Ising model on the lattice of corner-sharing octahedra, with J₁, J₂, J₂′, Y and h

The infinite lattice of corner-sharing octahedra consists of the integer points (x, y, z) with exactly one odd coordinate, with metric R² = x² + y² + z². Each site has a spin σ = ±1, and H = Σ J σᵢσⱼ + Σ Y σᵢσⱼσₖσₗ − Σ h σᵢ, counting each pair once, with couplings labelled by symmetry class. Y acts on every image of the tetrahedron (−1,0,0), (1,0,0), (0,1,0), (0,0,1) (4 per site).

class | R² | example | pairs per site
1 | 2 | (1,0,0) to (0,1,0) | 4
2 | 4 | (0,1,0) to (2,1,0), ends share 2 class-1 neighbours | 2
2′ | 4 | (−1,0,0) to (1,0,0), ends share 4 class-1 neighbours | 1

Bound the ground-state energy per site, E₀, for (J₁, J₂, J₂′, Y, h) = (4, −2, 4, −1, 21), (4, 2, 2, −1, 25) and (5, 2, 2, 1, 30).

With spatial averages M = ⟨σ⟩, C = ⟨σᵢσⱼ⟩ and U = ⟨σᵢσⱼσₖσₗ⟩, the energy per site is E = 4J₁C₁ + 2J₂C₂ + J₂′C₂′ + 4YU − hM. An inequality that holds in every state of a small cluster can be averaged over all the cluster's symmetry images. That makes it a linear constraint on these moments in any configuration, periodic or not. Below, a, b, c, … are the values on a cluster's sites, in order, and brackets give the classes of their pairs. Each step adds a constraint that the last optimum violates, and minimizes E again. The steps were picked from a wider search, with the final certificate known.

For (4, −2, 4, −1, 21), E = −21M + 16C₁ − 4C₂ + 4C₂′ − 4U. Term by term, E ≥ −49 at the moments (M, C₁, C₂, C₂′, U) = (1, −1, 1, −1, 1).
On the pair a (1,0,0), b (0,1,0) [in class 1], L₁ = ⟨(1−a)(1−b)⟩ = 1 − 2M + C₁ ≥ 0. It was −2 at the last optimum; now linear programming gives E ≥ −28 at (0, −1, 1, −1, 1).
On the equilateral triangle a (1,0,0), b (0,1,0), c (0,0,1) [all pairs in class 1], ⟨(a+b+c)²⟩ = 3 + 6C₁ ≥ 1, as the sum is odd, so L₂ = 1 + 3C₁ ≥ 0. It was −2; now E ≥ −73/3 at (1/3, −1/3, 1, −1, 1).
On (−1,0,0), (1,0,0) [in class 2′], L₃ = ⟨(1−a)(1−b)⟩ = 1 − 2M + C₂′ ≥ 0. It was −2/3; now E ≥ −65/3 at (1/3, −1/3, 1, −1/3, 1).
On the tetrahedron a (−1,0,0), b (1,0,0), c (0,1,0), d (0,0,1) [ac, ad, bc, bd, cd in class 1; ab in 2′], ⟨(a+b+c+d−1)²⟩ = 5 − 8M + 10C₁ + 2C₂′ ≥ 1, so L₄ = 2 − 4M + 5C₁ + C₂′ ≥ 0. It was −4/3; now E ≥ −37/2 at (1/2, 0, 1, 0, 1).
On the tetrahedron a (−1,0,0), b (1,0,0), c (0,1,0), d (0,0,1), add these lines, whose means follow the arrows:
  −2(a + b + c + d) → −8M
  ac + ad + bc + bd + cd → 5C₁
  ab → C₂′
  −abcd → −U
Over 2⁴ states the least sum is −3, so L₅ = 3 − 8M + 5C₁ + C₂′ − U ≥ 0. It was −2; now E ≥ −76/5 at (0, −1/5, 1, −1, 1).
On the square a (0,−1,0), b (−1,0,0), c (1,0,0), d (0,1,0) [ab, ac, bd, cd in 1; ad, bc in 2′], ⟨(a+b+c+d−1)²⟩ = 5 − 8M + 8C₁ + 4C₂′ ≥ 1, so L₆ = 1 − 2M + 2C₁ + C₂′ ≥ 0. It was −2/5; now E ≥ −44/3 at (0, −1/3, 1, −1/3, 1).
On the regular octahedron a (0,0,−1), b (0,−1,0), c (−1,0,0), d (1,0,0), e (0,1,0), f (0,0,1), add:
  −16(a + b + c + d + e + f) → −96M
  7(ab + ac + ad + ae + bc + bd + bf + ce + cf + de + df + ef) → 84C₁
  4(af + be + cd) → 12C₂′
  −3(abcd + abce + abcf + abde + abdf + acde + acef + adef + bcdf + bcef + bdef + cdef) → −36U
Over 2⁶ states the least sum is −36, so L₇ = 3 − 8M + 7C₁ + C₂′ − 3U ≥ 0. It was −8/3; now E ≥ −37/3 at (1/3, 0, 1, −1/3, 0).
The certificate is E + 37/3 = (1/6)L₃ + (5/4)L₅ + (5/3)L₆ + (11/12)L₇ + 4(1 − C₂), in which no term is negative. From above, a search of periodic cells suggests σ = −1 only at (0,1,0), (0,0,1), (0,2,1), (0,1,2), with periods (2,0,0), (0,4,0), (0,0,4) (12-site cell). Per cell 24 of 48, 0 of 24 and 8 of 12 pairs are antiparallel, which matches the optimum, so E₀ = −37/3.
Relative to the ordering energy (a uniformly random configuration’s energy minus this one’s), 37/3, the gap went 297%, 127%, 97%, 76%, 50%, 23%, 19%, 0, and dropping one constraint reopens it to 1.4% (L₃), 6.8% (L₅), 2.5% (L₆) or 19% (L₇). For general couplings the multipliers are (4J₂′ + h − 12J₁ − 12Y)/6 on L₃, (8Y + h − 2J₂′)/4 on L₅, (6J₁ + 2J₂′ + 6Y − h)/3 on L₆, (2J₂′ − 24Y − h)/12 on L₇ and −2J₂ on (1 − C₂). Varying J₂ alone, the proof holds for J₂ ≤ 0. Above 0 the structure is beaten by σ = −1 only at (1,0,0), (0,1,0), with periods (2,2,0), (2,0,2), (0,2,2) (6-site cell), with moments (1/3, 0, −1/3, −1/3, 0).

For (4, 2, 2, −1, 25), E = −25M + 16C₁ + 4C₂ + 2C₂′ − 4U. With L₁ to L₇, E ≥ −15 at (1, 1, −1, 1, 1).
On (0,1,0), (2,1,0) [in class 2], L₈ = ⟨(1−a)(1−b)⟩ = 1 − 2M + C₂ ≥ 0. It was −2; now E ≥ −35/3 at (1/3, −1/3, −1/3, 1, −1/3).
On the square a (1,0,0), b (0,1,0), c (2,1,0), d (1,2,0) [ab, ac, bd, cd in 1; ad, bc in 2], ⟨(a+b+c+d−1)²⟩ = 5 − 8M + 8C₁ + 4C₂ ≥ 1, so L₉ = 1 − 2M + 2C₁ + C₂ ≥ 0. It was −2/3; now E ≥ −21/2 at (1/2, 0, 0, 1, 0).
The certificate is E + 21/2 = (1/2)L₁ + L₅ + L₇ + (9/4)L₈ + (7/4)L₉. Take σ = −1 only at (2,1,0), (2,3,0), (0,0,1), (1,2,2), (3,2,2), (0,0,3), with periods (4,0,0), (0,4,0), (0,0,4) (24-site cell). Per cell 48 of 96, 24 of 48 and 0 of 24 pairs are antiparallel, which matches the optimum, so E₀ = −21/2.
Relative to the ordering energy, 21/2, the gap went 43%, 11%, 0, and dropping one constraint reopens it to 6.3% (L₅), 18% (L₇), 43% (L₈) or 11% (L₉). Dropping just L₁ costs nothing. As M = 1/2 − (1/2)L₁ − (1/4)L₈ + (1/4)L₉, any configuration within ε of E₀ has 1/2 − ε ≤ M ≤ 1/2 + (1/7)ε.

For (5, 2, 2, 1, 30), E = −30M + 20C₁ + 4C₂ + 2C₂′ + 4U. With L₁ to L₉, E ≥ −19 at (1/2, 0, 0, 0, −1).
On the sites of L₇, add:
  ab + ac + ad + ae + bc + bd + bf + ce + cf + de + df + ef → 12C₁
  4(af + be + cd) → 12C₂′
  5(abcd + abce + abcf + abde + abdf + acde + acef + adef + bcdf + bcef + bdef + cdef) → 60U
Over 2⁶ states the least sum is −12, so L₁₀ = 1 + C₁ + C₂′ + 5U ≥ 0. It was −4; now E ≥ −15 at (1/2, 0, 0, 2/3, −1/3).
The certificate is E + 15 = 7L₁ + L₅ + (1/2)L₈ + (7/2)L₉ + L₁₀. Take σ = −1 only at (0,0,−1), (2,1,0), (0,3,0), (0,0,1), (1,2,2), (3,2,2), with periods (4,0,0), (2,4,0), (2,0,4) (24-site cell). Per cell 48 of 96, 24 of 48 and 4 of 24 pairs are antiparallel, which matches the optimum, so E₀ = −15.
Relative to the ordering energy, 15, the gap went 27%, 0, and dropping one constraint reopens it to 4.7% (L₁), 3.3% (L₅), 2.2% (L₈), 16% (L₉) or 27% (L₁₀). For general couplings the multipliers are (16Y + 3h − 12J₂ − 20J₂′)/6 on L₁, (5J₂′ − 4Y)/6 on L₅, (4J₂ + 2J₂′ + h − 8J₁)/4 on L₈, (8J₁ + 4J₂ − 2J₂′ − h)/4 on L₉ and (J₂′ + 4Y)/6 on L₁₀. Varying h alone, the proof holds for 28 ≤ h ≤ 44. Below 28 the structure is beaten by σ = −1 only where 2x + z ≡ 0 mod 4 (6-site cell), with moments (1/3, −1/3, 1/3, 1, −1/3). Above 44 it is beaten by σ = −1 only at (1,0,0), with periods (2,2,0), (2,0,2), (0,2,2) (6-site cell), with moments (2/3, 1/3, 1/3, 1/3, −1/3).

The searches whose results were kept took 1 s.